Ground-state bootstrap of coupled anharmonic modes

On the whole of ℝ², with ħ = 1, H = ½(p_x² + p_y²) + V and
  V = 0.25x⁴ + y² + 0.25y⁴ − 0.25x²y² + 0.5xy + 0.1y.
Bound the ground energy E₀ on both sides.

Bounds, including derived ones, are rounded outwards (lower ones down, upper ones up). Widths, growth factors and percentages come from the printed numbers, and keep two significant digits.

The partial derivatives of V are
  V_x = x³ − 0.5xy² + 0.5y
  V_y = −0.5x²y + y³ + 0.5x + 2y + 0.1
Stationarity, ⟨[H, O]⟩ = 0, gives
  O = xp_x: ⟨p_x²⟩ = ⟨x⁴⟩ − 0.5⟨x²y²⟩ + 0.5⟨xy⟩
  O = yp_y: ⟨p_y²⟩ = −0.5⟨x²y²⟩ + ⟨y⁴⟩ + 0.5⟨xy⟩ + 2⟨y²⟩ + 0.1⟨y⟩
  O = p_x: ⟨x³⟩ − 0.5⟨xy²⟩ + 0.5⟨y⟩ = 0
  O = p_y: −0.5⟨x²y⟩ + ⟨y³⟩ + 0.5⟨x⟩ + 2⟨y⟩ + 0.1 = 0
So E₀ = ⟨ε⟩, with ε = 0.75x⁴ − 0.75x²y² + 0.75y⁴ + xy + 2y² + 0.15y.

Every state has ⟨O†O⟩ ≥ 0, and the ground state also has ⟨O†[H, O]⟩ ≥ 0, as O cannot lower its energy. For O = ∂_x + W, with a polynomial W, these are ⟨P⟩ ≥ 0 and ⟨N⟩ ≥ 0, where
  P = xV_x + W² − W_x, N = ½V_xx − 2WV_x + 0.5|∇W|², and likewise in the other variables.

From below:
  O = ∂_x + 0.7x + 0.2y: P₁ = x⁴ − 0.5x²y² + 0.49x² + 0.78xy + 0.04y² − 0.7
  O = ∂_y + 0.1 + 0.2x + 1.4y: P₂ = −0.5x²y² + y⁴ + 0.04x² + 1.06xy + 3.96y² + 0.04x + 0.38y − 1.39
  ε − 0.5P₁ − 0.5P₂ = 0.25x⁴ − 0.25x²y² + 0.25y⁴ − 0.265x² + 0.08xy − 0.02x − 0.04y + 1.045
This equals 0.885 + vᵀGv, where the positive pivots of G's Gaussian elimination show that it is a sum of squares:
  v = (y², x², y, x, 1), G = [0.25, −0.125, 0, 0, −0.0354; −0.125, 0.25, 0, 0, −0.145; 0, 0, 0.0708, 0.04, −0.02; 0, 0, 0.04, 0.025, −0.01; −0.0354, −0.145, −0.02, −0.01, 0.16], pivots ≈ 0.25, 0.19, 0.071, 0.0024, 0.0075
Hence E₀ ≥ 0.885.

From above:
  O = ∂_x + 1.8x: N₃ = −3.6x⁴ + 1.8x²y² + 1.5x² − 1.8xy − 0.25y² + 1.62
  O = ∂_y + 1.7y: N₄ = 1.7x²y² − 3.4y⁴ − 0.25x² − 1.7xy − 5.3y² − 0.34y + 2.445
  −ε − 0.26N₃ − 0.34N₄ + 0.02V_y = 0.186x⁴ − 0.296x²y² + 0.406y⁴ − 0.01x²y + 0.02y³ − 0.305x² + 0.046xy − 0.133y² + 0.01x + 0.0056y − 1.2505
This equals −1.56 + vᵀGv:
  v = (y², x², y, x, 1), G = [0.406, −0.148, 0.01, 0, −0.082; −0.148, 0.186, −0.005, 0, −0.163; 0.01, −0.005, 0.031, 0.023, 0.0028; 0, 0, 0.023, 0.021, 0.005; −0.082, −0.163, 0.0028, 0.005, 0.3095], pivots ≈ 0.41, 0.13, 0.031, 0.0038, 0.0087
Hence E₀ ≤ 1.56.

Give weight 1 to x and y and weight 2 to each momentum. Both conditions, for all O up to a total weight, and stationarity, for products of two such O, form a semidefinite program in the moments. Its least and greatest ⟨H⟩ bound E₀, and its duals are checked exactly. The width between the bounds is relative to the zero-point energy, E₀ − min V ≈ 1.17.

constraints | free moments | lower | upper | width | seconds
⟨V⟩ with position moments only | 14 | −0.0174 | none | — | 0.009
weight 2, without ⟨O†[H, O]⟩ ≥ 0 | 11 | 0.945 | none | — | 0.01
weight 2 (8 operators) | 17 | 0.945 | 1.486 | 0.46 | 0.02
weight 3 (16 operators) | 35 | 1.1476 | 1.174 | 0.023 | 0.06
weight 4 (30 operators) | 52 | 1.149753 | 1.15020 | 3.8×10⁻⁴ | 0.3
weight 5 (50 operators) | 85 | 1.14976721 | 1.14976805 | 7.2×10⁻⁷ | 2
weight 6 (80 operators) | 115 | 1.14976724 | 1.14976726 | 1.7×10⁻⁸ | 12

Trial states give E₀ ≤ 1.167 (Hartree product) and E₀ ≤ 1.14976725 (44 oscillator states a variable). The bootstrap's upper bound passes the first at weight 4.

With constraints left out at weight 4, each bound's distance from the opposite end of the best interval, [1.14976724, 1.14976725], grows by the factor in brackets:

restriction | lower | upper
no product of two momenta | 1.14966 (×7.5) | 1.15027 (×1.2)
no O above weight 2 mixes variables | 1.1486 (×82) | 1.1545 (×11)
⟨O†[H, O]⟩ ≥ 0 only to weight 3, stationarity kept | 1.1476 (×150) | 1.174 (×56)
no O of weight 4 acts on x | 1.1478 (×140) | 1.170 (×47)
no O of weight 4 acts on y | 1.14940 (×26) | 1.1569 (×16)

The same constraints bound other means. The further columns are uncertified.

mean of | certified at weight 4 | a loose optimum at weight 2, without ⟨O†[H, O]⟩ ≥ 0 | Hartree product state
x | [0.0201, 0.0215] | 0.012 | 0.019
y | [−0.04233, −0.04206] | −0.039 | −0.042
x² | [0.4942, 0.4963] | 0.75 | 0.48
y² | [0.31973, 0.31990] | 0.38 | 0.31
xy | [−0.06435, −0.06399] | −0.13 | −0.00080
x⁴ | [0.65287, 0.65342] | 0.56 | 0.61
p_x² | [0.53494, 0.53542] | 0.35 | 0.54

The covariance of x and y is in [−0.06351, −0.06307], so they are anticorrelated. The variance of x is at least 0.493, so the dipole sum rule makes its polarizability at least 4 × 0.493² ≥ 0.972. A Gaussian with variances 0.45 and 0.3, centred at (0.02, −0.04), gives E₀ ≤ 1.1781, above the best upper bound by 2.4% of the zero-point energy.